Bounding an observable with 2-RDM conditions: 6 electrons in 5 orbitals of thioacetone with its C2–S bond stretched to 2.30 Å

Thioacetone (C₃H₆S, SMILES CC(C)=S, with its heavy atoms numbered from the left), with its C2–S bond stretched from 1.62 to 2.30 Å. Its heavy atoms lie in the yz plane. We keep 6 electrons in 5 localized RHF/cc-pVDZ orbitals, and freeze the other 34. Filled in the mean field: 1 = σ(C2–S), 2 = px(S), 3 = py(S). Empty: 4 = px(C2), 5 = σ*(C2–S).

H = Σ h_pq E_pq + ½ Σ (pq|rs)(E_pq E_rs − δ_qr E_ps), where E_pq = a_p†a_q + b_p†b_q, and a and b annihilate up and down electrons. Our bounds are for this finite model, defined by these rounded integrals, with h_pq = h_qp, (pq|rs) = (qp|rs) = (rs|pq) and all others zero. All energies are in millihartree.
h11 = −2314, h22 = −2112, h33 = −2127, h44 = −1673, h55 = −2059, h15 = 133, h24 = 77
(11|11) = 564, (11|22) = 310, (11|33) = 299, (11|44) = 471, (11|55) = 422, (22|22) = 430, (22|33) = 396, (22|44) = 244, (22|55) = 375, (33|33) = 459, (33|44) = 222, (33|55) = 380, (44|44) = 570, (44|55) = 339, (55|55) = 439
(12|12) = 14, (13|13) = 9, (14|14) = 50, (15|15) = 114, (23|23) = 24, (24|24) = 32, (25|25) = 20, (34|34) = 2, (35|35) = 21, (45|45) = 18
(11|15) = 105, (11|24) = 40, (22|15) = −60, (22|24) = −51, (33|15) = −71, (33|24) = −48, (44|15) = 131, (44|24) = 72, (55|15) = −10, (55|24) = −14
(12|14) = 16, (12|25) = −11, (12|45) = 11, (13|35) = −12, (14|25) = 5, (14|45) = 27, (15|24) = 46, (23|34) = −6, (25|45) = −2

We want two-sided bounds on A = n4, the number of electrons in px(C2), in the lowest singlet. Which conditions matter for it? The variational 2-RDM (two-electron reduced density matrix) lower bound, or bootstrap, is a semidefinite program. Its unknowns are the one- and two-body moments (expectation values), and it minimizes ⟨H⟩ under conditions that the true state meets. The moments that it finds, the minimizer, need not be those of any state. They can be taken real, and averaged over spin rotations and the changes of orbitals' signs that leave H unchanged. We start with the sum rules ⟨N⟩ = 6, ⟨E_pq N⟩ = 6⟨E_pq⟩ and ⟨S²⟩ = 0, and with ⟨O†O⟩ ≥ 0 for every O that removes two electrons (the P condition), adds two (Q) or moves one (G). To bound A, we minimize ⟨A⟩ or ⟨−A⟩ instead, with the ceiling ⟨H⟩ ≤ −7771.65, which is just above the energy of the trial state. At each step we try further conditions, going on to larger ones, up to a limit, if none gains much. We shortlist them by their results, and from that list keep the cheapest that narrows the range at least two thirds as much as the best. Tables also give the gain in the energy bound.

For orbital 1, say, α1 = a1†a1, β1 = b1†b1, α1′ = 1 − α1, n1 = E11, m1 = 2 − n1, S1 is its spin, and z1, s1 and d1 project on zero, single and double occupation. A configuration lists the number of electrons in each orbital. We compare with a trial state, here the lowest singlet eigenvector, at −7771.654. Its main configurations, with their weights rounded down, are 22200 81.7%, 21210 8.1%, 11211 6.5%, 02202 1.1%, 12201 0.89%, 20220 0.63%. Numbers are computed in floating point unless they are called proved. Proved bounds are rounded outwards. Unproved energies and gains can be off by 1 in their last digit, as we round them so that they add up. Working uses the printed numbers, an expectation value given without working uses the unrounded moments, and a 0 may be a small number rounded.

The trial state has ⟨A⟩ = 0.1687. Adding λA to H, made Hermitian, would change its energy by λ⟨A⟩ − ½χλ² to second order, with χ = 2.21 per hartree. So actual states with a small extra energy g can shift ⟨A⟩ by about √(2χg). P, Q and G bound the energy by −7777.107, which is g = 5.457 below the ceiling, and that suggests a range of ±0.1553. Diagonalizing H + λA for all λ shows that actual singlet states within that g shift it by −0.1209 and +0.1836 at most.

Step 1. The range is 0.0622 to 0.3639, a width of 0.3017. We always look at the end that is further from the trial state's value. Here that is the upper end, the minimizer of ⟨−A⟩. We show a few of the moments, rounded, in units of 10⁻⁴. We mostly pick ones that differ a lot from the trial state's, or that A or a test below depends on.
moment | meaning | trial state | minimizer
n4 | electrons in px(C2) | 1687 | 3639
z3 | py(S) empty | 19 | 35
m1n5 | holes in σ(C2–S) times electrons in σ*(C2–S) | 1259 | 2150
S2·S4 | spin correlation of px(S) and px(C2) | −1028 | −2125
S3·S4 | spin correlation of py(S) and px(C2) | 0 | −140
E42 | an electron from px(S) to px(C2) | 3571 | 4558
E51 | an electron from σ(C2–S) to σ*(C2–S) | −1960 | −3017
Against the trial state, the minimizer changes the terms of H that move no electrons by +71.37. Among the others, it saves most on moving an electron from σ(C2–S) to σ*(C2–S) (−46.98), then an electron from px(S) to px(C2) (−16.10).

In the first two steps we search separately for broken equations ⟨[H, E_pq]⟩ = 0, and may reserve a numbered test for one of them, even if other kinds of test promise more. To find the other numbered tests, we scan thousands of simple inequalities at the minimizer, and pick a few that it breaks, favouring short ones with a large estimated gain.

(1) An eigenstate's energy doesn't change to first order when px(C2) is rotated into px(S), so ⟨[H, E24]⟩ = 0. We write out the commutator's largest terms, with the moments as plain numbers, and add the others last.
⟨[H, E24]⟩ = ⟨−277 E42 − 191 E51E42 + 246 S2·S4 − 168 E51 − 262 E42n4 − 123 E42² − 72 n4 + …⟩ = −277(0.4558) − 191(−0.4869) + 246(−0.2125) − 168(−0.3017) − 262(−0.1067) − 123(−0.2213) − 72(0.3639) + (−18.69) ≈ −24.56, which is impossible.

(2) An odd number of electrons in px(C2) leaves a net spin. With Y = n4 − 1 and T = 2 S3 + S4, Y + 2Tz is odd, so its square is at least 1, and averaging over rotations gives 3Y² + 4T² ≥ 3.
⟨Y²⟩ = ⟨1 − n4 + 2 d4⟩ = 10000 − 3639 + 2(235) = 6831
⟨T²⟩ = ⟨3 s3 + ¾ s4 + 4 S3·S4⟩ = 3(126) + ¾(3168) + 4(−140) = 2194
⟨3Y² + 4T² − 3⟩ = 3(6831) + 4(2194) − 30000 = −731, which is impossible. The trial state gives 0.

(3) X = n5 − m1, the electrons in σ(C2–S) and σ*(C2–S) less 2, takes integer values, so X² ≥ X.
⟨X⟩ = ⟨n5 − m1⟩ = 1793 − 1700 = 93
⟨X²⟩ = ⟨m1 + n5 + 2 z1 + 2 d5 − 2 m1n5⟩ = 1700 + 1793 + 2(194) + 2(219) − 2(2150) = 19
⟨½X(X − 1)⟩ = ½(19) − ½(93) = −37, which is impossible. The trial state gives 114.

Erdahl's T2 condition is ⟨O†O + OO†⟩ ≥ 0 for any sum O of products of a creator followed by two annihilators. The three-body terms cancel. Braces limit O to some orbitals. Three sets in braces give the orbitals for each of O's three factors. Doublet or quartet limits O to that spin. We can ask that a few orbitals have a positive reduced density matrix, with only the electron numbers and spins that the other orbitals can complete. Its higher moments are new unknowns, shared with any other condition on those orbitals. The Brillouin conditions are ⟨[H, E_pq]⟩ = 0, which holds in any eigenstate.
A condition's cost is its number of Lagrange multipliers: one for an equation or inequality, and r(r + 1)/2 for each spin block with r rows, which makes 1000 for P, Q and G.
To search for good orbitals for a type of condition, we estimate the gains of many choices for the end that we look at, solve with up to three of the most promising, and list the best for that end. Other candidates may just take the orbitals of a numbered test. In all we solve with 16 conditions, and list 10.
condition | cost | energy gain | least ⟨A⟩ | greatest ⟨A⟩ | width
(2) alone | 1 | 0.063 | 0.0622 | 0.3599 | 0.2977
(1) alone | 1 | 0.000 | 0.0690 | 0.3535 | 0.2845
(3) for every choice of orbitals | 10 | 0.003 | 0.0622 | 0.3620 | 0.2998
Brillouin conditions | 10 | 0.000 | 0.0726 | 0.3504 | 0.2778
density matrix of {1,5} | 15 | 0.000 | 0.0625 | 0.3620 | 0.2995
(2) for every choice of orbitals | 20 | 0.063 | 0.0625 | 0.3599 | 0.2974
doublet T2 on {2,4}†{1,5}{1,5} | 36 | 0.216 | 0.0623 | 0.3523 | 0.2900
quartet T2 on {1,2,5} | 45 | 0.993 | 0.0669 | 0.3411 | 0.2742
quartet T2 on {1,2}†{1,4,5}{2,4,5} | 78 | 2.118 | 0.0719 | 0.3121 | 0.2402
T2 on {2,4,5}†{1}{2,5} | 99 | 0.278 | 0.0629 | 0.3500 | 0.2871
The Brillouin conditions close 0% of the energy gap, and 8% of the range. We keep quartet T2 on {1,2}†{1,4,5}{2,4,5}.

Step 2. We look at the upper end, the minimizer of ⟨−A⟩.
moment | meaning | trial state | minimizer
n4 | electrons in px(C2) | 1687 | 3121
z2 | px(S) empty | 100 | 185
S2·S4 | spin correlation of px(S) and px(C2) | −1028 | −1870
E42 | an electron from px(S) to px(C2) | 3571 | 4441
E51 | an electron from σ(C2–S) to σ*(C2–S) | −1960 | −2812

(4) This tests the amplitude for moving two electrons from σ(C2–S) and px(C2) to px(S) and σ*(C2–S) with the T2 operators u = b2†a2a4, v = b5†a4a5 and w = b1†a2a5, writing (u,v) for ⟨u†v + vu†⟩.
(u,u) = ⟨α2β2′α4 + α2′β2α4′⟩ = ⟨½ m2 − z2 + ⅔ S2·S4⟩ = ½(3023) − 185 + ⅔(−1870) ≈ 80
(v,v) = ⟨α4α5β5′ + α4′α5′β5⟩ = ⟨½ n5 − d5 + ⅔ S4·S5⟩ = ½(1621) − 207 + ⅔(−370) ≈ 357
(w,w) = ⟨β1′α2α5 + β1α2′α5′⟩ = ⟨½ m2 − ¼ m1m2 + ¼ m1n5 − ¼ m2n5 + ⅓ S1·S2 + ⅓ S1·S5 + ⅓ S2·S5⟩ = ½(3023) − ¼(1138) + ¼(1931) − ¼(1227) + ⅓(−352) + ⅓(−785) + ⅓(246) = 1106
(u,v) = ⟨a2†b5†b2a5⟩ = ⟨−⅔ S2·S5⟩ = −⅔(246) = −164
(u,w) = ⟨−a5†b2†b1a4⟩ = ⟨−⅓ E21E54 − ⅙ E51E24⟩ = −⅓(−733) − ⅙(542) = 154
(v,w) = ⟨−a2†b5†b1a4⟩ = ⟨−⅙ E21E54 − ⅓ E51E24⟩ = −⅙(−733) − ⅓(542) = −58.5
For O = 10u + 4v − w, (O,O) = 100(80) + 16(357) + 1106 + 80(−164) − 20(154) − 8(−58.5) = −914, which is impossible. The trial state gives 151.

T1 is like T2, but for products of three annihilators. The stability condition is ⟨[O†, [H, O]]⟩ ≥ 0 for every combination O of the E_pq, which keeps N and S and so can't lower the energy.
We solve with 10 conditions, and list 7.
condition | cost | energy gain | least ⟨A⟩ | greatest ⟨A⟩ | width
(4) with any coefficients | 6 | 0.014 | 0.0720 | 0.3104 | 0.2384
Brillouin conditions | 10 | 0.002 | 0.0816 | 0.3012 | 0.2196
quartet T1 | 55 | 0.000 | 0.0719 | 0.3121 | 0.2402
density matrix of {1,4,5} | 91 | 0.739 | 0.0892 | 0.3017 | 0.2125
(4) for every choice of orbitals | 120 | 0.004 | 0.0732 | 0.3105 | 0.2373
doublet T1 on {1,2,4,5} | 210 | 0.936 | 0.0892 | 0.2911 | 0.2019
stability condition | 325 | 0.000 | 0.0719 | 0.3121 | 0.2402
We keep the density matrix of {1,4,5}.

Step 3. We look at the upper end, the minimizer of ⟨−A⟩.
moment | meaning | trial state | minimizer
m2 | holes in px(S) | 1678 | 2947
n4 | electrons in px(C2) | 1687 | 3017
S2·S4 | spin correlation of px(S) and px(C2) | −1028 | −1863
E42 | an electron from px(S) to px(C2) | 3571 | 4439
E51 | an electron from σ(C2–S) to σ*(C2–S) | −1960 | −2775

A triangle inequality says that the probabilities of an occupation pattern on three spin orbitals and of its opposite have a nonnegative sum.
We solve with 14 conditions, and list 10. From a long list like this one we also drop some at random, but never the best of all for that end.
condition | cost | energy gain | least ⟨A⟩ | greatest ⟨A⟩ | width
Brillouin conditions | 10 | 0.001 | 0.1009 | 0.2914 | 0.1905
quartet T1 | 55 | 0.000 | 0.0892 | 0.3017 | 0.2125
T1 on {2,4}{1,2,5}{1,4,5} | 181 | 0.522 | 0.0959 | 0.2865 | 0.1906
all triangle inequalities | 240 | 0.000 | 0.0892 | 0.3017 | 0.2125
density matrices of {1,2,3}, {1,2,4} and {2,4,5} | 273 | 0.553 | 0.0974 | 0.2879 | 0.1905
stability condition | 325 | 0.000 | 0.0892 | 0.3017 | 0.2125
density matrices of {1,2,3}, {1,2,4}, {1,2,5} and {2,4,5} | 364 | 0.588 | 0.0981 | 0.2863 | 0.1882
density matrix of {1,2,4,5} | 475 | 2.539 | 0.1532 | 0.1860 | 0.0328
T2 on {1,2,4}†{2,4}{1,4,5} | 681 | 0.476 | 0.0960 | 0.2901 | 0.1941
all of T1 | 875 | 0.617 | 0.0981 | 0.2827 | 0.1846
We keep the density matrix of {1,2,4,5}.

T2′ extends T2 by letting each of its two squares add its own single annihilators, on any of the same orbitals, to O.
For comparison, we add whole conditions to P, Q and G in place of ours.
condition | cost | energy gap | width | width with the Brillouin conditions too
all of T1 | 875 | 2.227 | 0.1946 | 0.1765
all of T2′ | 10455 | 0.734 | 0.1140 | 0.1028

For the conditions that we kept, the Lagrange multipliers write A and −A as constants plus terms with nonnegative expectation values (sum-of-squares certificates, too long to print). Rounding them and the trial state, checking in exact arithmetic and rounding the result outwards proves 0.1532 ≤ ⟨A⟩ ≤ 0.1861.